26 particles with the Riesz repulsion 1/r² in a periodic 3D cell

26 identical classical particles lie in a periodic cell of volume 26, which is a cube. They and their images interact by v(r) = 1/r², in a uniform neutralizing background. Enclose e₀, the least value of the energy per particle e.

Bounds are rounded outwards (lower ones down, upper ones up). Gaps come from the printed bounds.

The edges are 2.962, 2.962, 2.962, and the wave exp(2πik·x) with indices (n₁ n₂ n₃) has k² = q/8.776, where q = n₁² + n₂² + n₃². Take Ewald's split v = s + w with s = ∫ exp(−τr²) dτ over τ > π, and let a hat denote the Fourier transform. Then e = b + ½ Σ s(r) + ½ Σ m ŵ(k). The first sum is over a particle's partners and images, averaged over particles, and the second over k ≠ 0, with m = |Σ exp(2πik·x)|²/676. The constant is b = [−ŝ(0) − w(0)]/2 = −4.71239. Both sums are nonnegative, so e₀ ≥ −4.713.

A Bravais lattice fits if its reciprocal basis has integer indices with determinant ±26. The best found are:
basis | q | first three r (partners) | ½ Σ s | ½ Σ m ŵ | e, at most
(1 0 3) (3 −1 0) (0 3 1) | 10, 10, 10 | 1.087 (6), 1.162 (6), 1.591 (6) | 0.09446 | 0.08657 | −4.5313
(2 −1 −2) (1 0 3) (1 3 1) | 9, 10, 11 | 0.98 (2), 1.081 (2), 1.105 (2) | 0.1084 | 0.0949 | −4.5090
(2 −1 −2) (1 2 −2) (2 2 2) | 9, 9, 12 | 0.919 (2), 1.162 (6), 1.232 (4) | 0.1278 | 0.1063 | −4.4782
(2 2 0) (3 −1 −1) (1 0 3) | 8, 11, 10 | 0.967 (2), 0.993 (2), 1.173 (2) | 0.12647 | 0.11065 | −4.4752
None of 304 numerical descents beats the first.

Following Delsarte and Yudin, move a function g(x) = Σ g_k cos(2πk·x)/26 from the first sum to the second. Both stay nonnegative if g lies below s summed over images and g_k ≥ −ŵ(k), and the bound rises by [g₀ − g(0)]/2. Linear programs find g, and Taylor bounds on boxes prove the inequality. Gaps are relative to the 0.181 between b and the upper bound. Unused waves have g_k = 0, so their ½ Σ m ŵ is dropped, which is listed for the best trial on the same scale. The relaxed (dual) optimum can give an unused wave an impossible m ≤ −0.002, and the first with k² < 5.5 is named.
q up to | waves | lower bound | gap | dropped | violated | seconds
3 | 26 | −4.691 | 88% | 48% | m(2 0 0) = −0.70 | 0.2
6 | 80 | −4.6306 | 55% | 48% | m(2 2 0) = −0.15 | 0.3
10 | 146 | −4.6233 | 51% | 11% | m(3 2 2) = −0.078 | 0.4
21 | 436 | −4.5451 | 7.6% | under 0.1% | m(3 3 2) = −0.076 | 0.7
32 | 750 | −4.5413 | 5.5% | under 0.1% | m(5 2 2) = −0.034 | 1.5
42 | 1188 | −4.5411 | 5.4% | under 0.1% | m(6 3 0) = −0.0055 | 2.9
So −4.5411 ≤ e₀ ≤ −4.5313.

Some waves of the best certificate, with m averaged over those related by symmetry (uncertified; 0 means zero within the solvers' tolerance):
indices | number | q | k | ŵ | ŵ + g_k | m, relaxed | m, trial
(1 0 0) | 6 | 1 | 0.338 | 3.70 | 3.80 | 0 | 0
(1 1 0) | 12 | 2 | 0.477 | 1.52 | 1.55 | 0 | 0
(1 1 1) | 8 | 3 | 0.585 | 0.767 | 0.754 | 0 | 0
(2 0 0) | 6 | 4 | 0.675 | 0.422 | 0.376 | 0 | 0
(2 1 0) | 24 | 5 | 0.755 | 0.243 | 0.191 | 0 | 0
(2 1 1) | 24 | 6 | 0.827 | 0.145 | 0.0925 | 0 | 0
(2 2 0) | 12 | 8 | 0.955 | 0.0550 | 0.011 | 0 | 0
(2 2 1) | 24 | 9 | 1.013 | 0.0346 | 0 | 0.015 | 0
(3 0 0) | 6 | 9 | 1.013 | 0.0346 | 0 | 0.0043 | 0
(3 1 0) | 24 | 10 | 1.067 | 0.0219 | 0 | 0.054 | 0.25
(3 1 1) | 24 | 11 | 1.120 | 0.0141 | 0 | 0.23 | 0
(2 2 2) | 8 | 12 | 1.169 | 0.00908 | 0 | 0.38 | 0.25
(3 2 0) | 24 | 13 | 1.217 | 0.00589 | 0 | 0.11 | 0
(3 2 1) | 48 | 14 | 1.263 | 0.00385 | 0 | 0.0059 | 0.13
(5 4 1) | 48 | 42 | 2.188 | 5.99×10⁻⁸ | 0.00013 | 0 | 0.13
Over all waves, and from unrounded values, the trial's ½ Σ (ŵ + g_k) m is 7% of the gap, with 4% from (5 4 1), and its pairs' s − g is the rest.

The infinite fcc crystal has e = −4.5372. That lies within the enclosure, so no frustration is proved.